Bottom of the lowest band, from local energies, in a tetragonal lattice with space group P4̄m2

A particle in the infinite continuum has H = −∇² + V, where

V = 0.4 C₁ − 0.4 C₂ + 0.2 C₃
C₁ = cos z
C₂ = cos x cos z + cos y cos z
C₃ = cos x sin z − cos y sin z

The coordinates are the phases bᵢ·r of the cell's reciprocal basis, so ∇² = ∂x² + ∂y² + 0.75∂z², with energies in units of ħ²b₁²/2m. Reciprocal vectors G = (h, j, l) have integer entries, and |G|² = h² + j² + 0.75l². Bound the least energy E₀, which is measured from V's mean.

Bounds and percentage ranges are rounded outwards (lower limits down, upper ones up). Percentages come from the printed numbers.

Term by term V ≥ −(0.4×1 + 0.4×2 + 0.2×2) = −1.6, and subdividing the cell proves V ≥ v = −1.21. To improve on E₀ ≥ −1.21, write H = (∇ + ∇S)†·(∇ + ∇S) + ε, with S real and periodic. Here ε = V + ∇²S − |∇S|² is the local energy of exp(−S). The first term is nonnegative and annihilates exp(−S), so min ε ≤ E₀ ≤ max ε (Barta).

Build S from C₁, C₂ and C₃. Each symmetrized wave C below has −∇²C = tC, so its coefficient in ∇Cᵢ·∇Cⱼ is that in CᵢCⱼ times (tᵢ + tⱼ − t)/2.

wave | t | size at most
C₁ | 0.75 | 1
C₂ | 1.75 | 2
C₃ | 1.75 | 2
C₄ = cos x + cos y | 1 | 2
C₅ = cos x cos y | 2 | 1
C₆ = cos 2z | 3 | 1
C₇ = cos 2x + cos 2y | 4 | 2
C₈ = cos x cos 2z + cos y cos 2z | 4 | 2
C₉ = cos x sin 2z − cos y sin 2z | 4 | 2
C₁₀ = cos x cos y cos 2z | 5 | 1
C₁₁ = cos 2x cos 2z + cos 2y cos 2z | 7 | 2
C₁₂ = cos 2x sin 2z − cos 2y sin 2z | 7 | 2

C₁² = 1/2 + (1/2) C₆, so |∇C₁|² = 3/8 − (3/8) C₆
C₁C₂ = (1/2) C₄ + (1/2) C₈, so ∇C₁·∇C₂ = (3/8) C₄ − (3/8) C₈
C₁C₃ = (1/2) C₉, so ∇C₁·∇C₃ = −(3/8) C₉
C₂² = 1/2 + C₅ + (1/2) C₆ + (1/4) C₇ + C₁₀ + (1/4) C₁₁, so |∇C₂|² = 7/8 + (3/4) C₅ + (1/8) C₆ − (1/16) C₇ − (3/4) C₁₀ − (7/16) C₁₁
C₂C₃ = (1/4) C₁₂, so ∇C₂·∇C₃ = −(7/16) C₁₂
C₃² = 1/2 − C₅ − (1/2) C₆ + (1/4) C₇ + C₁₀ − (1/4) C₁₁, so |∇C₃|² = 7/8 − (3/4) C₅ − (1/8) C₆ − (1/16) C₇ − (3/4) C₁₀ + (7/16) C₁₁

For S = s₁C₁ + s₂C₂ + s₃C₃, ε has mean −0.375 s₁² − 0.875 s₂² − 0.875 s₃², and its terms include C₁ times 0.4 − 0.75 s₁, C₂ times −0.4 − 1.75 s₂ and C₃ times 0.2 − 1.75 s₃.

The coefficients 8/15, −8/35 and 4/35 would make ∇²S cancel V. Tuned for a term-by-term estimate, S = −0.23 C₂ + 0.11 C₃ gives
ε = −0.056875 + 0.4 C₁ + 0.0025 C₂ + 0.0075 C₃ − 0.0306 C₅ − 0.0051 C₆ + 0.0040625 C₇ + 0.04875 C₁₀ + 0.01785 C₁₁ − 0.0221375 C₁₂.
The waves add up to at most 0.5926 in size, so E₀ ≥ −0.650.

Tuned for the true minimum, S = 0.18 C₁ − 0.22 C₂ + 0.077 C₃ gives
ε = −0.059687875 + 0.265 C₁ − 0.015 C₂ + 0.06525 C₃ + 0.0297 C₄ − 0.03185325 C₅ + 0.006841125 C₆ + 0.0033955625 C₇ − 0.0297 C₈ + 0.010395 C₉ + 0.04074675 C₁₀ + 0.0185810625 C₁₁ − 0.0148225 C₁₂.
At (π/2, π/2, π), ε ≈ −0.362, and subdivision proves −0.365 ≤ ε ≤ 0.30 everywhere.

Since min ε is concave in S, it can be maximized numerically, and then proved by subdivision. The listed waves join S in order of their terms' sizes in the last ε above. The shortfall is measured from the upper end of −0.16451 ≤ E₀ ≤ −0.16450, which Ritz's method and a Schur complement give in 734 fully symmetric functions (the ground state is positive, so it has that symmetry).

waves in S | rounded coefficients of C₁, C₂, C₃ | E₀ ≥ | relative shortfall | time
C₁, C₂ and C₃ | 0.18, −0.22, 0.076 | −0.365 | 122% | 46 ms
+ C₄, C₈ | 0.39, −0.19, 0.083 | −0.243 | 48% | 0.2 s
+ C₅, C₁₀, C₁₁ | 0.39, −0.22, 0.082 | −0.237 | 44% | 0.5 s
+ C₆, C₇, C₉, C₁₂ | 0.44, −0.20, 0.100 | −0.199 | 21% | 0.5 s
+ 12 more from the previous row's ε | 0.51, −0.21, 0.11 | −0.1736 | 5.5% | 0.9 s
+ 24 more from the previous row's ε | 0.53, −0.21, 0.11 | −0.1661 | 0.97% | 1.9 s

The dual of the first row minimizes the energy over densities subject only to the uncertainty relation ⟨−∇²⟩ ≥ (9/64) ⟨C₁⟩²/⟨3/8 − (3/8) C₆⟩ and those for other mixtures of C₁, C₂ and C₃. These means are uncertified:

mean of | relaxed density | ground state
C₁ | −0.65 | −0.48
C₂ | 0.72 | 0.30
C₃ | 0 | −0.087
−∇² | 0.18 | 0.16

Second-order perturbation theory gives −0.4²×(1/2)/0.75 − 0.4²×(1/2)/1.75 − 0.2²×(1/2)/1.75 ≈ −0.16381, which is provably too high, by 0.41% to 0.43% of |E₀|.